Temple and Schur bounds for Fe₄ as a sulfide-bridged cubane

Site 1 is Fe²⁺ (s = 2); sites 2, 3, 4 are Fe³⁺ (s = 5/2). H = Σ J Sᵢ·Sⱼ over 6 bonds (model values, cm⁻¹):
J = 300 on 2–3, 2–4
J = 200 on 3–4
J = 170 on 1–3
J = 150 on 1–2, 1–4
Bound E(S), the lowest energy of total spin S, and find the ground state's spin.

Bounds are rounded outwards (lower ones down, upper ones up), and the squared elements w and the terms of Schur's sum are rounded up. Errors and differences come from the printed numbers.

With S(…) summing spins, H is H₀ = 200 S₃·S₄ + 300 S₂·S(3,4) + 150 S₁·S(2,3,4) plus V = 20 S₁·S₃. If S(3,4) and S(2,3,4) have spins a and b, H₀ has Kambe's levels ε = −50 a(a+1) + 75 b(b+1) + 75 S(S+1) − 3512.5. Also 20 S₁·S₃ ≥ −20×2×(5/2 + 1) = −140.

By Weyl, a sector's nth level is at least its nth ε − 140; ρ is this bound for n = 2. Its first Kambe state has ⟨H⟩ = η ≥ E, where each bond of V adds J × projection factors × the dot product of the groups it joins. V's squared elements w to other states follow from 6j symbols, and only nonzero ones are listed. Temple gives E ≥ η − Σw/(ρ − η) if η < ρ. The Schur complement gives E ≥ L if L < ρ and Σ w/(ε − 140 − L) ≤ η − L.

S = 1/2, 10 multiplets: (a, b) = (5, 5/2) at ε = −4300, (4, 3/2) at −4175, (4, 5/2) at −3800, (3, 3/2) at −3775, …
  η = −4300 + 20×(6/7)×(−7) = −4420, and ρ = −4315.
  To (4, 3/2) at −4175: w = 20²×11/18 < 244.45
  To (4, 5/2) at −3800: w = 20²×11/9 < 488.89
  Temple: E ≥ −4420 − 733.34/105 ≥ −4426.99.
  Schur: L = −4423.27 works, as 244.45/108.27 + 488.89/483.27 ≤ 2.2578 + 1.0117 = 3.2695 ≤ 3.27.

S = 3/2, 17 multiplets: (a, b) = (5, 5/2) at ε = −4075, (4, 3/2) at −3950, (3, 1/2) at −3775, (4, 5/2) at −3575, …
  η = −4075 + 20×(6/7)×(−11/2) = −29185/7, between −4169.286 and −4169.285, and ρ = −4090.
  To (4, 3/2) at −3950: w = 20²×77/36 < 855.6
  To (4, 5/2) at −3575: w = 20²×1331/1764 < 301.9
  To (5, 7/2) at −3550: w = 20²×45/49 < 367.4
  To (4, 7/2) at −3050: w = 20²×5/441 < 4.536
  Temple: E ≥ −4169.286 − 1529.436/79.285 ≥ −4188.58.
  Schur: L = −4180.18 works, as 855.6/90.18 + 301.9/465.18 + 367.4/490.18 + 4.536/990.18 ≤ 9.488 + 0.649 + 0.75 + 0.005 = 10.892 ≤ 10.894.

Diagonalization certifies −4422.38065 ≤ E(1/2) ≤ −4422.38064. Errors from that upper end, relative to η − E ≈ −4420 + 4422.38064 = 2.38064, with Schur and Ritz keeping the lowest Kambe states exactly:
  Weyl: ≥ −4440 (740%)
  Temple: ≥ −4426.99 (194%)
  1 state: ≥ −4423.27 (37%), ≤ −4420 (100%)
  2 states: ≥ −4422.472 (3.8%), ≤ −4421.56 (34%)
  3 states: ≥ −4422.3874 (0.28%), ≤ −4422.345 (1.5%)
  5 states: ≥ −4422.38079 (<0.01%), ≤ −4422.3794 (0.052%)
Second-order perturbation theory, −4420 − 244.45/125 − 488.89/500 ≈ −4422.93, is too low by 23% of η − E.

For other spins Weyl gives E(5/2) ≥ −3840 from (5, 5/2), E(7/2) ≥ −3315 from (5, 5/2), E(9/2) ≥ −2640 from (5, 5/2), and no less for the rest. So S = 1/2 is lowest, by between −4180.18 + 4422.38064 = 242.20064 and −4169.285 + 4422.38065 = 253.09565 cm⁻¹.